Two-sided bounds for a Dirac particle in the soft-core Coulomb potential

In the continuum in three dimensions (ħ = c = 1, unit mass), the radial Dirac equations are G′ + κG/r = (1 + E − V)F and F′ − κF/r = (1 − E + V)G, with V = −1.2/√(r² + 1). Bound the lowest level above −1 for κ = −3 (3d5/2), κ = 2 (3d3/2) and κ = −4 (4f7/2). Errors are relative to the binding energy 1 − E.

Bounds are rounded outwards (lower ones down, upper ones up). Errors come from the printed numbers.

Eliminating F shows that Q = ∫[(G′ + κG/r)²/(1 + E − V) + (1 − E + V)G²] dr vanishes on an eigenfunction. Its denominator is positive for E > −1, as V ≤ 0. Completing the square with any guess y(r) for −F/G gives Q ≥ ∫(1 + y²)(L − E)G² dr, where L = V + (1 − y² + y′ − 2κy/r)/(1 + y²). So E ≥ inf L. Since Q falls as E rises, any G with Q < 0 at a trial energy under 1 puts a level below it (Talman's minimax). Averages are taken in G². From a simple start, and with coefficients from convex optimization, each step adds the term that does best and can be rounded and proved in interval arithmetic, with near ties going to the shorter formula. A few of the others, picked by rank, are compared with it, using unrounded and uncertified optima. The tables give L at a few radii, the lower bound's error, and the time to round and prove it. Errors are measured from the middle of a validated node count's interval.

Take κ = −3 (3d5/2). As V ≥ −1.2/r, E ≥ √(1 − (1.2/3)²) ≥ 0.9165 (3.6%).
1. With y = 0.202, L = V + (0.959196 + 1.212/r)/1.040804 ≥ 0.9182, tightest at r ≈ 7.0.
2. Adding r/√(4 + r²) removes 90% of the error. That gain would be 85% as large with e^(−0.5r) and 49% with r/(2 + r). With y = 0.085 + 0.1179r/√(4 + r²), y′ + 6y/r = 0.51/r + 0.2358(14 + 3r²)/(4 + r²)^(3/2) and L ≥ 0.91931, tightest at r ≈ 8.1.
3. Adding r/(25 + r²) removes 86% of the error. That gain would be 94% as large with r e^(−0.05r) and 79% with r/√(400 + r²). With y = 0.0877 + 0.1171r/√(4 + r²) − 0.02215r/(25 + r²), y′ + 6y/r = 0.5262/r + 0.2342(14 + 3r²)/(4 + r²)^(3/2) − 0.11075(35 + r²)/(25 + r²)² and L ≥ 0.919422, tightest at r ≈ 2.8, 7.1 and 21.
4. Adding e^(−2r) removes 54% of the error. That gain would be 45% as large with r e^(−r) and 9.2% with r/√(1 + r²). With y = 0.0865 + 0.11827r/√(4 + r²) − 0.021827r/(25 + r²) − 0.0865e^(−2r), y′ + 6y/r = 0.519/r + 0.23654(14 + 3r²)/(4 + r²)^(3/2) − 0.109135(35 + r²)/(25 + r²)² + 0.173(r − 3)e^(−2r)/r and L ≥ 0.9194319, tightest at r ≈ 2.2, 7.0 and 18.
A node count gives 0.91944018 < E < 0.91944019.
step | L(3) | L(5.3) | L(8.1) | L(12) | L(20) | error | time
1 | 0.9303 | 0.9188 | 0.9183 | 0.9190 | 0.9199 | 1.5% | 30 ms
2 | 0.91971 | 0.91950 | 0.91932 | 0.91944 | 0.91979 | 0.16% | 0.1 s
3 | 0.919432 | 0.919434 | 0.919424 | 0.919427 | 0.919423 | 0.023% | 0.2 s
4 | 0.9194856 | 0.9194409 | 0.9194334 | 0.9194347 | 0.9194325 | 0.010% | 0.5 s
G = r³ e^(−0.41r) has ⟨V⟩ ≈ −0.16141519 and ⟨0.41²/(1.919452 − V)⟩ ≈ 0.08086650, whose sum is below −0.080548, so E ≤ 0.919452 (0.015%). G = r^2.95 e^(−0.405r) has ⟨V⟩ ≈ −0.162101069 and ⟨(0.05/r + 0.405)²/(1.9194439 − V)⟩ ≈ 0.081544924, whose sum is below −0.0805561, so E ≤ 0.9194439 (0.0046%). The Schrödinger equation gives about 0.92224, rest mass included, which these bounds exclude even without the node count.

Take κ = 2 (3d3/2).
1. With y = −1.6/r + 0.1, y′ − 4y/r = 8/r² − 0.4/r and L ≥ 0.8998, tightest at r ≈ 5.7.
2. Adding r/(1 + r) removes 99% of the error. That gain would be 99% as large with 1/(2 + r). With y = −0.9/r − 1.45 + 1.6609r/(1 + r), y′ − 4y/r = 4.5/r² + 5.8/r − 1.6609(3 + 4r)/(1 + r)² and L ≥ 0.91349, tightest at r ≈ 8.2.
3. Adding r/√(4 + r²) removes 91% of the error. That gain would be 90% as large with r/(1 + r²). With y = −1.3/r − 0.8725 + 1.274r/(1 + r) − 0.18973r/√(4 + r²), y′ − 4y/r = 6.5/r² + 3.49/r − 1.274(3 + 4r)/(1 + r)² + 0.75892(3 + r²)/(4 + r²)^(3/2) and L ≥ 0.913679, tightest at r ≈ 4.4 and 9.2.
A node count gives 0.91369657 < E < 0.91369658.
step | L(2) | L(4.5) | L(7.3) | L(11) | L(20) | error | time
1 | 1.0137 | 0.9045 | 0.9031 | 0.9169 | 0.9393 | 16% | 70 ms
2 | 0.91664 | 0.91358 | 0.91350 | 0.91354 | 0.91385 | 0.24% | 0.2 s
3 | 0.913839 | 0.913680 | 0.913683 | 0.913683 | 0.913757 | 0.020% | 0.3 s
G = r³ e^(−0.45r) has ⟨V⟩ ≈ −0.1766198 and ⟨(5/r − 0.45)²/(1.91384 − V)⟩ ≈ 0.0904597, whose sum is below −0.08616, so E ≤ 0.91384 (0.17%). G = r^2.75 e^(−0.415r) has ⟨V⟩ ≈ −0.177471179 and ⟨(4.75/r − 0.415)²/(1.9137064 − V)⟩ ≈ 0.091177505, whose sum is below −0.0862936, so E ≤ 0.9137064 (0.011%).

Take κ = −4 (4f7/2). As V ≥ −1.2/r, E ≥ √(1 − (1.2/4)²) ≥ 0.95393 (0.98%).
1. With y = 0.152, L = V + (0.976896 + 1.216/r)/1.023104 ≥ 0.95422, tightest at r ≈ 13.
2. Adding r/√(25 + r²) removes 92% of the error. That gain would be 91% as large with e^(−0.2r). With y = 0.1373 + 0.01522r/√(25 + r²), y′ + 8y/r = 1.0984/r + 0.01522(225 + 8r²)/(25 + r²)^(3/2) and L ≥ 0.954363, tightest at r ≈ 16.
3. Adding e^(−0.2r) removes 41% of the error. That gain would be 89% as large with r/√(4 + r²). With y = 0.13 + 0.02267r/√(25 + r²) + 0.00445e^(−0.2r), y′ + 8y/r = 1.04/r + 0.02267(225 + 8r²)/(25 + r²)^(3/2) + 0.00089(40/r − 1)e^(−0.2r) and L ≥ 0.9543679, tightest at r ≈ 15.
A node count gives 0.954374881 < E < 0.954374883.
step | L(6) | L(9.6) | L(14) | L(20) | L(30) | error | time
1 | 0.95565 | 0.95431 | 0.95423 | 0.95434 | 0.95448 | 0.34% | 20 ms
2 | 0.954412 | 0.954368 | 0.954365 | 0.954366 | 0.954385 | 0.026% | 0.1 s
3 | 0.9543715 | 0.9543762 | 0.9543682 | 0.9543691 | 0.9543693 | 0.015% | 0.2 s
G = r⁴ e^(−0.31r) has ⟨V⟩ ≈ −0.092580286 and ⟨0.31²/(1.9543804 − V)⟩ ≈ 0.046960648, whose sum is below −0.0456196, so E ≤ 0.9543804 (0.012%). G = r^3.89 e^(−0.301r) has ⟨V⟩ ≈ −0.0924302839 and ⟨(0.11/r + 0.301)²/(1.9543751 − V)⟩ ≈ 0.0468053301, whose sum is below −0.0456249, so E ≤ 0.9543751 (0.00048%).

Without the node counts, the best bounds above put E(2) − E(−3) between −0.005765 and −0.005725, which fixes the sign of this spin–orbit splitting, and E(−4) − E(2) between 0.040661 and 0.040697.